Two strictly correlated electrons in a dome-shaped cloud

In continuous three-dimensional space, two electrons have a density ρ ∝ (1 − r²/4) for r < 2. Pairs at distance d repel with w = exp(−d/5)/d. V is the least mean repulsion of any plan, a joint distribution of the two positions with density ρ.

Bounds on the repulsion are rounded outwards (lower ones down, upper ones up). Gaps come from the printed numbers.

The distance is at most r₁ + r₂, with equality on opposite sides of the centre. Its mean is therefore at most ∫rρ = 2.5, and as w is falling and convex, V ≥ w(∫rρ) ≥ 0.242. Convexity also makes it best to match small radii with large ones, since swapping partners brings two distances closer together whenever one pair has both larger radii. With N(r) the mean number within r, the optimal plan has N(r₁) = t and N(r₂) = 2 − t, for t uniform in (0, 1). The two radii meet at r = 1.29.

To bound its energy, cut t into K equal slices. Since w is convex, a pair's mean repulsion in a slice is at least w at its mean distance (Jensen), and at most the chord of w there, drawn across all distances that the positions' ranges allow (w at the least, if they are unbounded). For K = 5, with the chords from unrounded radii:
t | inner radius | outer radius | mean distance | repulsion ≥ | ≤
0 to 0.2 | 0 to 0.702 | 1.74 to 2.00 | 0.5216 + 1.833 | 0.2651 | 0.2842
0.2 to 0.4 | 0.702 to 0.900 | 1.61 to 1.74 | 0.80732 + 1.6754 | 0.2451 | 0.2469
0.4 to 0.6 | 0.900 to 1.05 | 1.50 to 1.61 | 0.9762 + 1.557 | 0.2378 | 0.2390
0.6 to 0.8 | 1.05 to 1.17 | 1.39 to 1.50 | 1.111 + 1.448 | 0.2342 | 0.2351
0.8 to 1 | 1.17 to 1.29 | 1.29 to 1.39 | 1.2302 + 1.3405 | 0.2326 | 0.2334

Averaging over the slices, with the last upper bound standing for V in gap/V:
K | V ≥ | V ≤ | gap/V | time
1 | 0.242 | 0.333 | 37% | <0.01 s
2 | 0.2428 | 0.2662 | 9.6% | <0.01 s
5 | 0.24296 | 0.24772 | 2.0% | <0.01 s
20 | 0.24309 | 0.24354 | 0.19% | 0.01 s
100 | 0.2431125 | 0.2431418 | 0.012% | 0.07 s
500 | 0.24311399 | 0.24311609 | 0.00086% | 0.3 s

The dual certificate is the Kantorovich potential u, with u′(r) = w′(r + f), where f is the partner's radius, and u(∞) = 0. Then u(r₁) + u(r₂) − w(d) is greatest on the plan, where it equals 0.658, so V = ∫ρu − 0.658. Uncertified values:
r | N(r) | f | w(r + f) | u(r) | u(f)
0.25 | 0.010 | 1.95 | 0.293 | 0.605 | 0.346
0.44 | 0.052 | 1.876 | 0.272 | 0.570 | 0.359
0.63 | 0.147 | 1.78 | 0.256 | 0.539 | 0.374
0.81 | 0.299 | 1.675 | 0.245 | 0.512 | 0.391
0.94 | 0.450 | 1.584 | 0.239 | 0.493 | 0.404
1 | 0.531 | 1.54 | 0.237 | 0.485 | 0.410
1.1 | 0.681 | 1.46 | 0.234 | 0.471 | 0.421
1.2 | 0.847 | 1.37 | 0.233 | 0.457 | 0.434
1.3 | 1.025 | 1.272 | 0.232 | 0.443 | 0.447
1.4 | 1.211 | 1.17 | 0.233 | 0.429 | 0.461
1.6 | 1.577 | 0.919 | 0.240 | 0.401 | 0.496
1.8 | 1.874 | 0.598 | 0.258 | 0.371 | 0.544